BeC₃²¹⁺ as a rhombus: a two-sided bound from Temple's inequality, with the next level bounded by Sturmians

An electron moves around these fixed nuclei, with positions (x, y, z) in bohr:
  1: charge 4 at (0.296, 0, 0)
  2: charge 6 at (−0.192, 0, 0)
  3: charge 6 at (0.052, 0.14, 0)
  4: charge 6 at (0.052, −0.14, 0)
E is the ground-state energy. In atomic units, without the constant repulsion between the nuclei, H = −∇²/2 + V, where V is the sum over the nuclei of −(charge)/(distance from the nucleus). Write Δ for ∇².
A variational calculation with many Gaussians gives E ≈ −81.81 (computed). It guides the search, but the proof does not rely on it. The task is to bound E from both sides, without a basis set. Proved bounds are rounded outwards at each step, and the window comes from the printed bounds.

Let E₁ be the next level among states that are even in y and z, as the lowest one is. On these states (H − E)(H − E₁) ≥ 0, as no level lies between. For a trial state with mean ⟨H⟩ < E₁ and variance σ² = ⟨H²⟩ − ⟨H⟩², that gives
  ⟨H⟩ − σ²/(E₁ − ⟨H⟩) ≤ E ≤ ⟨H⟩ (Temple's inequality).
E₁ may be replaced by a proved lower bound that is still above ⟨H⟩, but not by a variational estimate, which is too high. So first bound E₁ from below.

Let T = (k² − ∇²)/2. By the Birman–Schwinger principle, H has as many levels below −k²/2 as −kT⁻¹V has eigenvalues above k. For one nucleus of charge Z, that operator's eigenvalues are Z/n, and its eigenfunctions are the Sturmians of shell n, which are hydrogen-like orbitals that all have the exponent k. Keep the shells n ≤ N on each nucleus, and raise its other eigenvalues to Z/(N + 1). In the inner product ⟨f|T|g⟩, that gives
  −kT⁻¹V ≤ C + F,
where the number C is the sum of Z/(N + 1) over the nuclei, and F is the sum of Z(1/n − 1/(N + 1)) times the projection on each shell that is kept. F has finite rank, so its eigenvalues are those of a small matrix of the Sturmians' overlaps. These are polynomials times exponentials, such as (1 + kR) exp(−kR) for two 1s Sturmians a distance R apart. If C plus F's second largest eigenvalue on these states is at most k, then E₁ ≥ −k²/2. Each step tries one more shell on each group of nuclei, up to N = 3, and keeps the best if it gains enough. Here are the smallest such k, rounded up, as shells are added, where N is listed for the groups of nuclei {1}, {2} and {3, 4}:
  N | size of the matrix | C | k | F's two largest eigenvalues | −k²/2, rounded down
  1, 1, 1 | 3 | 11.000 | 13.8 | 3.661, 2.739 | −96
  2, 1, 1 | 5 | 10.333 | 13.2 | 3.940, 2.827 | −88
  1, 2, 1 | 5 | 10.000 | 13.4 | 4.377, 3.306 | −90
  1, 1, 2 | 6 | 9.000 | 12.2 | 5.300, 3.128 | −75 (kept)
  2, 1, 2 | 8 | 8.333 | 11.7 | 5.762, 3.317 | −69 (kept)
  1, 2, 2 | 8 | 8.000 | 11.9 | 5.994, 3.813 | −71
  1, 1, 3 | 12 | 8.000 | 11.9 | 6.289, 3.823 | −71
  3, 1, 2 | 12 | 8.000 | 11.5 | 6.113, 3.497 | −67
  2, 2, 2 | 10 | 7.333 | 11.3 | 6.514, 3.965 | −64 (kept)
  2, 1, 3 | 14 | 7.333 | 11.5 | 6.756, 4.085 | −67
  3, 2, 2 | 14 | 7.000 | 11.1 | 6.878, 4.077 | −62 (kept)
  2, 3, 2 | 14 | 6.833 | 11.3 | 6.959, 4.380 | −64
  2, 2, 3 | 16 | 6.333 | 11.1 | 7.543, 4.677 | −62
  3, 3, 2 | 18 | 6.500 | 11 | 7.379, 4.482 | −61
  3, 2, 3 | 20 | 6.000 | 10.9 | 7.921, 4.833 | −60 (kept)
One more step, not shown, raises the bound by less than 5% of its distance from the computed E, so it is not kept. At k = 10.9, the condition was verified in interval arithmetic, which proves E₁ ≥ −60.

Terms that are alike share a coefficient, and are written as sums:
  Σ is over all the nuclei
  Σ_A is over nucleus 1
  Σ_B is over nucleus 2
  Σ_C is over nuclei 3 and 4
  Σ_K is over the pairs (1, 3) and (1, 4), 0.28 apart
  Σ_L is over the pairs (2, 3) and (2, 4), 0.28 apart
  Σ_M is over the pair (3, 4), 0.28 apart
  Σ_U is over the triple (2, 3, 4)
Inside a sum, a, b and d are the electron's distances from the first, second and third nucleus. So |∇a| = 1 and Δa = 2/a, and c = ∇a·∇b is the cosine of the angle between the directions to the two nuclei. Also r² = x² + y² + z².

Now take ψ = P, with P a combination of Slater-like functions, so that Hψ = VP − ΔP/2. The variance is the mean square of Hψ/ψ − ⟨H⟩, the deviation of the local energy. The tables of regions show where that is large, but do not steer the search. Each round scans a fixed list of functions, with exponents and constants sized from the variational calculation, skipping any that are nearly combinations of those in use. Of the candidates that do not raise ⟨H⟩ too far, it keeps the one that gives the least σ². The others shown are sampled afterwards, favouring a low σ² or ⟨H⟩ but leaving out near-ties with the one kept. These rounds are only computed, and the last state is then treated rigorously.

Using the computed E, draw an exponent at random near 0.9√(−2E), and round it. Start with equal orbitals on all the nuclei, P = Σ(exp(−11a)).
Then ⟨H⟩ ≈ −75.4 and σ² ≈ 1800. Temple's correction is about 1800/15 ≈ 120.

Round 1. The variance comes from these regions:
  region | probability | share of σ² | mean deviation there
  within 0.1 of nucleus 1 | 7% | 44% | 60
  within 0.1 of nucleus 2 | 8% | 16% | 29
  within 0.1 of nucleus 3 or 4 | 17% | 26% | 14
  in between | 65% | 14% | −14
  over 0.3 from every nucleus | 3% | under 0.5% | −5
Some of the candidates have these Laplacians:
  f = Σ_L(exp(−5.5a − 5.5b)/(a + b)), Δf = Σ_L((−11/(a(a + b)) − 11/(b(a + b)) + 60.5(1 + c)/(a + b) − 2/(a(a + b)²) − 2/(b(a + b)²) + 22(1 + c)/(a + b)² + 4(1 + c)/(a + b)³) exp(−5.5a − 5.5b)).
  f = exp(−11√(0.03 + r²)), Δf = (121r²/(0.03 + r²) + 11r²/((0.03 + r²)√(0.03 + r²)) − 33/√(0.03 + r²)) exp(−11√(0.03 + r²)).
  f = Σ_A(exp(−11a)/(0.2 + a)), Δf = Σ_A((−22/(a(0.2 + a)) + 121/(0.2 + a) − 2/(a(0.2 + a)²) + 22/(0.2 + a)² + 2/(0.2 + a)³) exp(−11a)).
With the coefficients that minimize σ² for each of the 90 candidates, the results include:
  function | its coefficient | ⟨H⟩ | σ²
  Σ_M(exp(−11b)/(0.5 + a) + exp(−11a)/(0.5 + b)) | 0.88 | −77.86 | 1500
  Σ_L(exp(−5.5a − 5.5b)/(a + b)) | 1.4 | −76.58 | 1110
  exp(−11√(0.03 + r²)) | 9.9 | −81.08 | 187
  Σ_U(exp(−3.7a − 3.7b − 3.7d)) | 16 | −80.98 | 89.1
  Σ_U((a + b + d) exp(−3.7a − 3.7b − 3.7d)) | 17 | −79.73 | 162
  Σ_A(exp(−11a)/(0.2 + a)) | −0.12 | −77.80 | 1200
Keep Σ_U(exp(−3.7a − 3.7b − 3.7d)). Rounded, P = Σ(exp(−11a)) + 16 Σ_U(exp(−3.7a − 3.7b − 3.7d)).
Then ⟨H⟩ ≈ −81.0 and σ² ≈ 89. Temple's correction is about 89/21 ≈ 4.2.

Round 2. The variance comes from these regions:
  region | probability | share of σ² | mean deviation there
  within 0.1 of nucleus 1 | 1% | 36% | 16
  within 0.1 of nucleus 2 | 8% | 3% | 2
  within 0.1 of nucleus 3 or 4 | 16% | 14% | −5
  in between | 72% | 47% | within ±0.5
  over 0.3 from every nucleus | 3% | under 0.5% | 1.8
Some of the candidates have these Laplacians:
  f = Σ_A(a² exp(−20a)), Δf = Σ_A((6 − 120a + 400a²) exp(−20a)).
  f = Σ_K(exp(−2.2a − 8.8b)), Δf = Σ_K((−4.4/a − 17.6/b + 4.84(17 + 8c)) exp(−2.2a − 8.8b)).
  f = Σ_L(ab exp(−10a − 10b)), Δf = Σ_L((2a/b + 2b/a − 20a(2 + c) − 20b(2 + c) + 2c + 200ab(1 + c)) exp(−10a − 10b)).
With the coefficients that minimize σ² for each of the 89 candidates, the results include:
  function | its coefficient | ⟨H⟩ | σ²
  Σ_A(a² exp(−20a)) | 100 | −81.11 | 68.7
  Σ_K(exp(−2.2a − 8.8b)) | 4.4 | −81.68 | 28.0
  Σ_L(ab exp(−10a − 10b)) | −81 | −80.96 | 84.9
  Σ_A(exp(−11a)/(0.2 + a)) | −0.11 | −81.14 | 44.4
Keep Σ_K(exp(−2.2a − 8.8b)). Rounded, P = Σ(exp(−11a)) + 23 Σ_U(exp(−3.7a − 3.7b − 3.7d)) + 4 Σ_K(exp(−2.2a − 8.8b)).
Then ⟨H⟩ ≈ −81.7 and σ² ≈ 28. Temple's correction is about 28/22 ≈ 1.3.

Round 3. The variance comes from these regions:
  region | probability | share of σ² | mean deviation there
  within 0.1 of nucleus 1 | 1% | 14% | within ±0.5
  within 0.1 of nucleus 2 | 5% | 29% | −6
  within 0.1 of nucleus 3 or 4 | 19% | 16% | 1.7
  in between | 72% | 40% | −0.1
  over 0.3 from every nucleus | 3% | 1% | 2.4
Some of the candidates have these Laplacians:
  f = Σ_C(a² exp(−11a)), Δf = Σ_C((6 − 66a + 121a²) exp(−11a)).
  f = Σ_K(b exp(−11a)), Δf = Σ_K((2/b − 22b/a + 121b − 22c) exp(−11a)).
  f = Σ_L((a − b) exp(−11a)), Δf = Σ_L((2/a − 2/b − 44 + 22b/a + 121a − 121b + 22c) exp(−11a)).
  f = exp(−11√(0.1 + r²)), Δf = (121r²/(0.1 + r²) + 11r²/((0.1 + r²)√(0.1 + r²)) − 33/√(0.1 + r²)) exp(−11√(0.1 + r²)).
  f = Σ_K((a − b)² exp(−5.5a − 5.5b)), Δf = Σ_K((4(a − b)/a − 11(a − b)²/a − 4(a − b)/b − 11(a − b)²/b + 4(1 − c) + 60.5(1 + c)(a − b)²) exp(−5.5a − 5.5b)).
With the coefficients that minimize σ² for each of the 88 candidates, the results include:
  function | its coefficient | ⟨H⟩ | σ²
  Σ_C(a² exp(−11a)) | 9.1 | −81.68 | 26.4
  Σ_K(b exp(−11a)) | −0.88 | −81.61 | 22.9
  Σ_L((a − b) exp(−11a)) | −2.6 | −81.71 | 13.7
  exp(−11√(0.1 + r²)) | 17 | −81.70 | 23.7
  Σ_K((a − b)² exp(−5.5a − 5.5b)) | −17 | −81.75 | 9.23
Keep Σ_K((a − b)² exp(−5.5a − 5.5b)). Rounded, P = Σ(exp(−11a)) + 11 Σ_U(exp(−3.7a − 3.7b − 3.7d)) + 1.8 Σ_K(exp(−2.2a − 8.8b)) − 17 Σ_K((a − b)² exp(−5.5a − 5.5b)).
Then ⟨H⟩ ≈ −81.76 and σ² ≈ 9.4. Temple's correction is about 9.4/22 ≈ 0.43.

Round 4. The variance comes from these regions:
  region | probability | share of σ² | mean deviation there
  within 0.1 of nucleus 1 | 1% | 12% | −8
  within 0.1 of nucleus 2 | 6% | 8% | 1.2
  within 0.1 of nucleus 3 or 4 | 18% | 34% | 0.2
  in between | 72% | 43% | −0.1
  over 0.3 from every nucleus | 3% | 3% | 2.6
Some of the candidates have these Laplacians:
  f = Σ_M((a² − b²) exp(−30a) + (b² − a²) exp(−30b)), Δf = Σ_M((−180a + 60b²/a + 900a² − 900b² + 120bc) exp(−30a) + (60a²/b − 180b − 900a² + 120ac + 900b²) exp(−30b)).
  f = Σ_M((a² − b²) exp(−20a) + (b² − a²) exp(−20b)), Δf = Σ_M((−120a + 40b²/a + 400a² − 400b² + 80bc) exp(−20a) + (40a²/b − 120b − 400a² + 80ac + 400b²) exp(−20b)).
  f = Σ_M(ab exp(−10a − 10b)), Δf = Σ_M((2a/b + 2b/a − 20a(2 + c) − 20b(2 + c) + 2c + 200ab(1 + c)) exp(−10a − 10b)).
  f = Σ_L((a + b)² exp(−5.5a − 5.5b)), Δf = Σ_L((4(a + b)/a − 11(a + b)²/a + 4(a + b)/b − 11(a + b)²/b + 4(1 + c) − 44(1 + c)(a + b) + 60.5(1 + c)(a + b)²) exp(−5.5a − 5.5b)).
  f = Σ_K(exp(−11b)/(0.2 + a)), Δf = Σ_K((−22/(b(0.2 + a)) + 121/(0.2 + a) − 2/(a(0.2 + a)²) + 22c/(0.2 + a)² + 2/(0.2 + a)³) exp(−11b)).
With the coefficients that minimize σ² for each of the 87 candidates, the results include:
  function | its coefficient | ⟨H⟩ | σ²
  Σ_M((a² − b²) exp(−30a) + (b² − a²) exp(−30b)) | 1.1 | −81.779 | 6.34
  Σ_M((a² − b²) exp(−20a) + (b² − a²) exp(−20b)) | 1.7 | −81.779 | 6.77
  Σ_M(ab exp(−10a − 10b)) | 120 | −81.785 | 5.03
  Σ_L((a + b)² exp(−5.5a − 5.5b)) | 0.93 | −81.745 | 8.46
  Σ_K(exp(−11b)/(0.2 + a)) | −0.36 | −81.773 | 5.21
Keep Σ_M(ab exp(−10a − 10b)). Rounded, P = Σ(exp(−11a)) + 10 Σ_U(exp(−3.7a − 3.7b − 3.7d)) + 2 Σ_K(exp(−2.2a − 8.8b)) − 15 Σ_K((a − b)² exp(−5.5a − 5.5b)) + 100 Σ_M(ab exp(−10a − 10b)).
Then ⟨H⟩ ≈ −81.79 and σ² ≈ 5.2. Temple's correction is about 5.2/22 ≈ 0.24.

Round 5. The variance comes from these regions:
  region | probability | share of σ² | mean deviation there
  within 0.1 of nucleus 1 | 2% | 14% | −4
  within 0.1 of nucleus 2 | 5% | 10% | −0.2
  within 0.1 of nucleus 3 or 4 | 18% | 15% | 0.1
  in between | 72% | 57% | within ±0.05
  over 0.3 from every nucleus | 3% | 4% | 1.9
Some of the candidates have these Laplacians:
  f = exp(−20√(0.03 + r²)), Δf = (400r²/(0.03 + r²) + 20r²/((0.03 + r²)√(0.03 + r²)) − 60/√(0.03 + r²)) exp(−20√(0.03 + r²)).
  f = Σ_K(ab exp(−10a − 10b)), Δf = Σ_K((2a/b + 2b/a − 20a(2 + c) − 20b(2 + c) + 2c + 200ab(1 + c)) exp(−10a − 10b)).
  f = exp(−20√(0.1 + r²)), Δf = (400r²/(0.1 + r²) + 20r²/((0.1 + r²)√(0.1 + r²)) − 60/√(0.1 + r²)) exp(−20√(0.1 + r²)).
  f = Σ_L((b² − a²) exp(−20b)), Δf = Σ_L((40a²/b − 120b − 400a² + 80ac + 400b²) exp(−20b)).
With the coefficients that minimize σ² for each of the 86 candidates, the results include:
  function | its coefficient | ⟨H⟩ | σ²
  exp(−20√(0.03 + r²)) | −6.3 | −81.796 | 3.21
  Σ_K(ab exp(−10a − 10b)) | 40 | −81.783 | 4.32
  exp(−20√(0.1 + r²)) | −180 | −81.789 | 4.10
  Σ_M((a² − b²) exp(−30a) + (b² − a²) exp(−30b)) | 0.32 | −81.786 | 4.93
  Σ_L((b² − a²) exp(−20b)) | 1.2 | −81.785 | 4.53
Keep exp(−20√(0.03 + r²)). Rounded, P = Σ(exp(−11a)) + 11.6 Σ_U(exp(−3.7a − 3.7b − 3.7d)) + 2 Σ_K(exp(−2.2a − 8.8b)) − 14 Σ_K((a − b)² exp(−5.5a − 5.5b)) + 130 Σ_M(ab exp(−10a − 10b)) − 6.3 exp(−20√(0.03 + r²)).
Then ⟨H⟩ ≈ −81.80 and σ² ≈ 3.3. Temple's correction is about 3.3/22 ≈ 0.15.

Round 6. The variance comes from these regions:
  region | probability | share of σ² | mean deviation there
  within 0.1 of nucleus 1 | 2% | 24% | −4
  within 0.1 of nucleus 2 | 5% | 10% | 0.1
  within 0.1 of nucleus 3 or 4 | 18% | 15% | −0.4
  in between | 72% | 45% | 0.1
  over 0.3 from every nucleus | 3% | 6% | 2.3
Some of the candidates have these Laplacians:
  f = y² exp(−11√(0.03 + r²))/(0.03 + r²), Δf = (2/(0.03 + r²) − 77y²/((0.03 + r²)√(0.03 + r²)) − 14y²/(0.03 + r²)² + 121r²y²/(0.03 + r²)² + 55r²y²/((0.03 + r²)²√(0.03 + r²)) + 8r²y²/(0.03 + r²)³) exp(−11√(0.03 + r²)).
  f = Σ_K((b² − a²) exp(−20b)), Δf = Σ_K((40a²/b − 120b − 400a² + 80ac + 400b²) exp(−20b)).
  f = x exp(−20√(0.03 + r²)), Δf = (400r²x/(0.03 + r²) + 20r²x/((0.03 + r²)√(0.03 + r²)) − 100x/√(0.03 + r²)) exp(−20√(0.03 + r²)).
  f = Σ_A(a² exp(−30a)), Δf = Σ_A((6 − 180a + 900a²) exp(−30a)).
  f = Σ_K((a − b) exp(−11a)), Δf = Σ_K((2/a − 2/b − 44 + 22b/a + 121a − 121b + 22c) exp(−11a)).
  f = Σ_B(a² exp(−20a)), Δf = Σ_B((6 − 120a + 400a²) exp(−20a)).
With the coefficients that minimize σ² for each of the 85 candidates, the results include:
  function | its coefficient | ⟨H⟩ | σ²
  y² exp(−11√(0.03 + r²))/(0.03 + r²) | no gain (meaning under about 1%)
  Σ_K((b² − a²) exp(−20b)) | −0.72 | −81.798 | 3.01
  x exp(−20√(0.03 + r²)) | 29 | −81.798 | 2.62
  exp(−11√(0.03 + r²)) | no gain
  Σ_A(a² exp(−30a)) | 34 | −81.799 | 2.76
  Σ_K((a − b) exp(−11a)) | 0.50 | −81.797 | 2.41
  Σ_B(a² exp(−20a)) | no gain
Keep Σ_K((a − b) exp(−11a)). Rounded, P = Σ(exp(−11a)) + 11 Σ_U(exp(−3.7a − 3.7b − 3.7d)) + 1.8 Σ_K(exp(−2.2a − 8.8b)) − 6 Σ_K((a − b)² exp(−5.5a − 5.5b)) + 180 Σ_M(ab exp(−10a − 10b)) − 6 exp(−20√(0.03 + r²)) + 0.5 Σ_K((a − b) exp(−11a)).
Then ⟨H⟩ ≈ −81.80 and σ² ≈ 2.5. Temple's correction is about 2.5/22 ≈ 0.11.
One more round still finds a gain, but only six rounds were planned, so stop here.

For the last state kept, integration with interval arithmetic on boxes, with separate bounds at the nuclei and far away, gives −81.806 ≤ ⟨H⟩ ≤ −81.787 and σ² ≤ 2.49. Temple's correction is at most 2.49/21.7 ≤ 0.115, which proves −81.921 ≤ E ≤ −81.787, a window of 0.13.